Choosing moments to bound the energy of 2,2′-bipyrrole in the Hubbard model

The molecule is C₈H₈N₂, with the SMILES c1c[nH]c(-c2ccc[nH]2)c1. Its 10 heavy atoms, numbered in that order, have one π orbital each, and the 11 bonds are 1–2–…–9, 1–10, 4–10 and 5–9. The Hamiltonian is H = −t Σ hᵢⱼ + Σ εᵢnᵢ + U Σ nᵢ↑nᵢ↓, where hᵢⱼ = Σσ (c†ᵢσ cⱼσ + h.c.) hops along a bond. Here t = 1 and U = 8, so energies are in units of t. The site energy εᵢ is −5.5 on nitrogens 3 and 9, and 0 elsewhere.

E₀ is the lowest energy of this finite lattice model with 12 π electrons. Which of nine families of constraints raise a lower bound on it most?

Bounds are rounded outwards (lower ones down, upper ones up). Unless stated otherwise, gaps and percentages come from the printed numbers.

The Hückel levels are −5.889, −5.829, −1.701, −1.441, −1, −0.338, 0.551, 1.197, 1.539 and 1.911, so 12 free electrons close a shell below a gap of 0.889, at a total of −32.40. With the interaction, the best determinant found, which breaks spin symmetry with |n↑ − n↓| up to 0.94, gives E₀ ≤ −8.4413, and a Lanczos vector of spin 0 over 44,100 determinants gives E₀ ≤ −9.2184. Their difference, 0.7771, serves as the correlation energy.

A ground state makes the matrix ⟨A†B⟩ positive semidefinite for A, B in any list of operators, and has ⟨A†(Σnᵢ − 12)⟩ = 0, so the least ⟨H⟩ under these conditions is a lower bound. The first list has 1, cᵢσ, nᵢ, nᵢ↑nᵢ↓, cᵢ↑cᵢ↓, the spins Sᵢ and their adjoints. Averaging over spin rotations and the symmetry (1↔7, 2↔8, 3↔9, 4↔5, 6↔10) leaves 180 unknown moments, and the bound is −16.3936. No state has the optimal moments found. They make atom 4 empty, single and double with probabilities p₀ = 0.000, p₁ = 1.000 and p₂ = 0.000, for which Cauchy–Schwarz limits √(⟨h₃₄⟩² + ⟨h₄₅⟩² + ⟨h₄,₁₀⟩²) to √(8p₁)(√p₀ + √p₂) = 0.00, yet they have √(0.429² + 0.953² + 1.488²) = 1.82.

At atom 4 the equations of motion are
  [c₄↑, H] = −c₃↑ − c₅↑ − c₁₀↑ + 8n₄↓c₄↑,
  [n₄↓c₄↑, H] = 8n₄↓c₄↑ − (n₄↓c₃↑ − S⁻₄c₃↓ + c†₃↓c₄↑c₄↓) − (n₄↓c₅↑ − S⁻₄c₅↓ + c†₅↓c₄↑c₄↓) − (n₄↓c₁₀↑ − S⁻₄c₁₀↓ + c†₁₀↓c₄↑c₄↓).
They suggest some of these nine candidates, each taken together with adjoints, spin-rotated images and i ↔ j:
- Hubbard operators: nᵢ↓cᵢ↑ on the 10 atoms
- bond hops: c†ᵢσ cⱼσ′ on the 11 bonds
- spin-dressed electrons: Sᶻᵢcⱼ↑ + S⁻ᵢcⱼ↓ on the 11 bonds
- pair-dressed holes: c†ⱼ↓cᵢ↑cᵢ↓ on the 11 bonds
- spin-3/2 operators: S⁺ᵢcⱼ↓ on the 11 bonds
- electron triples: cᵢ↑cᵢ↓cⱼ↑ on the 11 bonds
- distant spin dressings: Sᶻᵢcₖ↑ + S⁻ᵢcₖ↓ on the 14 pairs i, k two bonds apart
- distant pairs: cᵢσ cₖσ′ on the 14 pairs i, k two bonds apart
- two-site density matrices: ρ ⪰ 0 on the 11 bonds

Each round tries every candidate left. The table gives the share of the remaining gap that it closes, and the best is kept. A row ends when its family is kept. We stop after six rounds. Figures for sets whose bounds aren't printed use unrounded values.

candidate | round 1 | round 2 | round 3 | round 4 | round 5 | round 6
Hubbard operators | 89%
bond hops | 85% | 12% | 15% | 6% | 8% | 3%
spin-dressed electrons | 0% | 60%
pair-dressed holes | 62% | 4% | 6% | 9%
spin-3/2 operators | 0% | 0% | 34% | 1% | 0.1% | 0.1%
electron triples | 0% | 0% | 0.2% | 1% | 8%
distant spin dressings | 0% | 19% | 55%
distant pairs | 5% | 0% | 28% | 0% | 0.1% | 0%
two-site density matrices | 55% | 1% | 5% | 6% | 5% | 0.3%

round | added | moments | largest block | seconds for the kept set | E₀ ≥ | gap/correlation energy
1 | Hubbard operators | 250 | 10 | 0.1 | −10.0434 | 106%
2 | spin-dressed electrons | 534 | 21 | 0.6 | −9.5475 | 42%
3 | distant spin dressings | 1131 | 35 | 2.6 | −9.3653 | 19%
4 | pair-dressed holes | 1764 | 46 | 6.5 | −9.3514 | 17%
5 | electron triples | 1851 | 46 | 6.3 | −9.3406 | 16%
6 | bond hops | 2029 | 46 | 7.8 | −9.3367 | 15%

The spin-dressed electrons work together with the Hubbard operators: they raise the bound by under 0.001 in round 1, but by 0.4959 in round 2. Once the Hubbard operators are in, the gain from bond hops falls from 6.111 to 0.102. Leaving one family out of the final set multiplies its gap by 3.7 (Hubbard operators), 3.9 (spin-dressed electrons), 2.0 (distant spin dressings), 1.14 (pair-dressed holes), 1.03 (electron triples) and 1.03 (bond hops).

Here are some uncertified moments of the optima found, beside the symmetry-averaged trial state's. Spin correlations are left out where the energy needn't fix them yet.

moment | round 1 | round 2 | round 6 | trial state
⟨n₁⟩ | 1.022 | 1.012 | 1.012 | 1.011
⟨n₂⟩ | 1.016 | 1.029 | 1.028 | 1.026
⟨n₃⟩ | 1.894 | 1.916 | 1.918 | 1.924
⟨n₄⟩ | 1.038 | 1.031 | 1.030 | 1.028
⟨n₆⟩ | 1.031 | 1.012 | 1.012 | 1.011
⟨n₁↑n₁↓⟩ | 0.062 | 0.052 | 0.050 | 0.048
⟨n₂↑n₂↓⟩ | 0.041 | 0.057 | 0.056 | 0.055
⟨n₃↑n₃↓⟩ | 0.894 | 0.916 | 0.919 | 0.925
⟨n₄↑n₄↓⟩ | 0.076 | 0.073 | 0.072 | 0.067
⟨n₆↑n₆↓⟩ | 0.068 | 0.050 | 0.049 | 0.047
⟨h₁₂⟩ | 0.822 | 0.807 | 0.801 | 0.836
⟨h₁,₁₀⟩ | 0.808 | 0.689 | 0.598 | 0.522
⟨h₂₃⟩ | 0.489 | 0.415 | 0.404 | 0.389
⟨h₃₄⟩ | 0.455 | 0.420 | 0.410 | 0.393
⟨h₄₅⟩ | 0.741 | 0.645 | 0.581 | 0.468
⟨S₁·S₂⟩ | – | −0.540 | −0.531 | −0.580
⟨S₁·S₁₀⟩ | – | −0.436 | −0.316 | −0.261
⟨S₂·S₃⟩ | – | −0.022 | −0.017 | −0.016
⟨S₃·S₄⟩ | – | −0.025 | −0.017 | −0.016

The mean occupations per one-electron orbital, each rounded on its own, are:

level | round 1 | round 2 | round 6 | trial state
−5.889 | 1.993 | 1.989 | 1.990 | 1.991
−5.829 | 1.992 | 1.990 | 1.990 | 1.991
−1.701 | 1.748 | 1.633 | 1.595 | 1.577
−1.441 | 1.593 | 1.568 | 1.544 | 1.519
−1.000 | 1.500 | 1.502 | 1.480 | 1.452
−0.338 | 1.230 | 1.305 | 1.310 | 1.319
0.551 | 0.732 | 0.687 | 0.683 | 0.684
1.197 | 0.488 | 0.497 | 0.522 | 0.549
1.539 | 0.401 | 0.450 | 0.472 | 0.486
1.911 | 0.324 | 0.379 | 0.413 | 0.432

With the multipliers checked in interval arithmetic, the families kept give −9.3367 ≤ E₀ ≤ −9.2184.